Free energy of the Ising model with couplings of both signs in a field on the dual bow-tie lattice with two types of bond

The infinite dual bow-tie lattice has sites A, B and C in each cell (x,y). With a bare letter meaning cell 0, the bonds of type 1 are the translates of A–B, A–B(1,0) and A–C(0,−1); those of type 2 are the translates of B–C and B–C(−1,0). Each site has a spin + or −, and δᵢⱼ is 1 for equal spins and 0 otherwise, while uᵢ is 1 for + and 0 for −. The Boltzmann weight has a factor (2/3)^δᵢⱼ for each bond of type 1, 2^δᵢⱼ for each bond of type 2 and 3^uᵢ for each site. Up to a shift of the energy's zero, that is H = −ΣJσᵢσⱼ − hΣσᵢ with βJ₁ = −0.203, βJ₂ = 0.347 and βh = 0.549. Z sums these weights on a box of N sites with free boundaries. Bound p = lim (ln Z)/N, which is −βf per site.

Bounds are rounded outwards (lower ones down, upper ones up). Gaps and percentages come from the printed numbers.

Give the states +, − independent probabilities (6/11, 5/11) on A; (8/9, 1/9) on B and C. By Gibbs–Bogoliubov, p is at least any state's entropy plus its mean log weight, here 0.4622 + (53/99) ln(2/3) + 0.5350 ln 2 + 0.7744 ln 3, so p ≥ 1.4667.

Order the sites by y, then x, then letter, and write the weight as a product of one factor W per site, which depends on that site and on a few earlier ones, its shield. Summing over the last site turns its W into a number R(shield), and so on backwards, so each site multiplies Z by between min R and max R. Moving a positive factor from some sites in one W to their translates in another leaves p unchanged, and can make R more even. Each site is numbered 0, and its shield 1, 2, … is the first k of its list, but always includes those before the semicolon, with which it interacts.
A: C(0,−1); C(−1,0), A(−1,0), C(1,−1), C(2,−1), C(3,−1), C(−2,0), C(4,−1), C(−3,0), C(5,−1)
B: A, C(−1,0), A(−1,0); C(1,−1), C(2,−1), C(−2,0), C(3,−1), C(−3,0), C(4,−1), C(−4,0)
C: B; A, C(1,−1), C(−1,0), C(2,−1), C(−2,0), C(3,−1), C(−3,0), C(4,−1), C(−4,0)

With nothing moved, only the sites that interact with site 0 matter.
A: W = (2/3)^δ₀₁ · 3^u₀, so R(+) = 2 + 1 = 3, R(−) = 3 + 2/3 = 11/3.
B: W = (2/3)^(δ₀₁ + δ₀₃) · 2^δ₀₂ · 3^u₀, so R(+++) = 8/3 + 1 = 11/3, R(++−) = R(−++) = 4 + 2/3 = 14/3, R(+−+) = R(+−−) = R(−−+) = 4/3 + 2 = 10/3, R(−+−) = 6 + 4/9 = 58/9, R(−−−) = 3 + 8/9 = 35/9.
C: W = 2^δ₀₁ · 3^u₀, so R(+) = 6 + 1 = 7, R(−) = 3 + 2 = 5.
Hence 3 × 10/3 × 5 ≤ e^(3p) ≤ 11/3 × 58/9 × 7, and 1.304 ≤ p ≤ 1.703.

At k = 1, move factors from 1 of A to 0 of C; 1 of B to 0 of A; 3 of B to 0 of A; 2 of B to 0 of C and 1 of C to 0 of B.
A: W = (2/3)^δ₀₁ · 3^u₀ · (26/23)^u₁ · (19/24)^(2u₀), so R(+) = 1.417 + 1.130 = 2.547, R(−) = 1.880 + 0.667 = 2.547.
B: W = (2/3)^(δ₀₁ + δ₀₃) · 2^δ₀₂ · 3^u₀ · (24/19)^(u₁ + u₃) · (21/31)^u₂ · (67/45)^u₀, so R(+++) = 4.291 + 1.081 = 5.372, R(++−) = R(−++) = 5.0961 + 0.5705 ≈ 5.667, R(+−+) = 3.1675 + 3.1911 ≈ 6.359, R(+−−) = R(−−+) = 3.7614 + 1.6842 ≈ 5.446, R(−+−) = 6.052 + 0.301 = 6.353, R(−−−) = 4.467 + 0.889 = 5.356.
C: W = 2^δ₀₁ · 3^u₀ · (23/26)^u₀ · (31/21)^u₀ · (45/67)^u₁, so R(+) = 32085/6097 + 45/67 = 540/91, R(−) = 713/182 + 2 = 1077/182.
Hence, rounding outwards, 2.546 × 5.355 × 1077/182 ≤ e^(3p) ≤ 2.548 × 6.359 × 540/91, and 1.463 ≤ p ≤ 1.522.

Next, arbitrary moved factors are optimized for each side separately, the lower one by a local search. The upper bound is then the Markov entropy decomposition, which replaces the entropy per site by that of a site given its shield. Gaps are relative to Δ = p − 1.2708, the gain over uniformly random states, which is 0.215 at the midpoint of the best bounds.
k | shield states | p ≥ | p ≤ | gap/Δ | time
1 | 12 | 1.475 | 1.499 | 11% | 0.1 s
2 | 16 | 1.480 | 1.493 | 6.0% | 0.1 s
3 | 24 | 1.4850 | 1.4861 | 0.51% | 0.1 s
4 | 48 | 1.48542 | 1.48558 | 0.074% | 0.2 s
6 | 192 | 1.485462 | 1.485473 | 0.0051% | 0.3 s
8 | 768 | 1.48546389 | 1.48546465 | 0.00035% | 2 s
10 | 3,072 | 1.485464017 | 1.485464073 | 2.6×10⁻⁵% | 52 s

Adding A(−1,0) for A and C(1,−1) for C at k = 3 divides the gap by 12, while adding C(−1,0) for A and A for C at k = 2 removes 46% of it. The Bethe approximation, 1.48514, lies 0.15% of Δ below the best lower bound. At k = 6, the upper bound is 1.703 with nothing moved, 1.4990 with one-site factors, 1.486353 with pairs, 1.485474 with triples and 1.485473 with four-site factors, as with all factors.

The local distribution that attains the k = 10 upper bound has, uncertified, ⟨δᵢⱼ⟩ = 0.489 on type 1, ⟨δᵢⱼ⟩ = 0.804 on type 2 and ⟨uᵢ⟩ = 0.751, against 0.535, 0.802 and 0.774 in the product state. With the weight 3^(uᵢ) changed to w^(uᵢ), w = 500/167 gives p ≤ 1.483962885 and w = 1503/500 gives p ≤ 1.486965890. As p is convex in ln w, with slope ⟨uᵢ⟩, chords to p ≥ 1.485464017 prove 0.75131 ≤ ⟨uᵢ⟩ ≤ 0.75169, averaged over sites.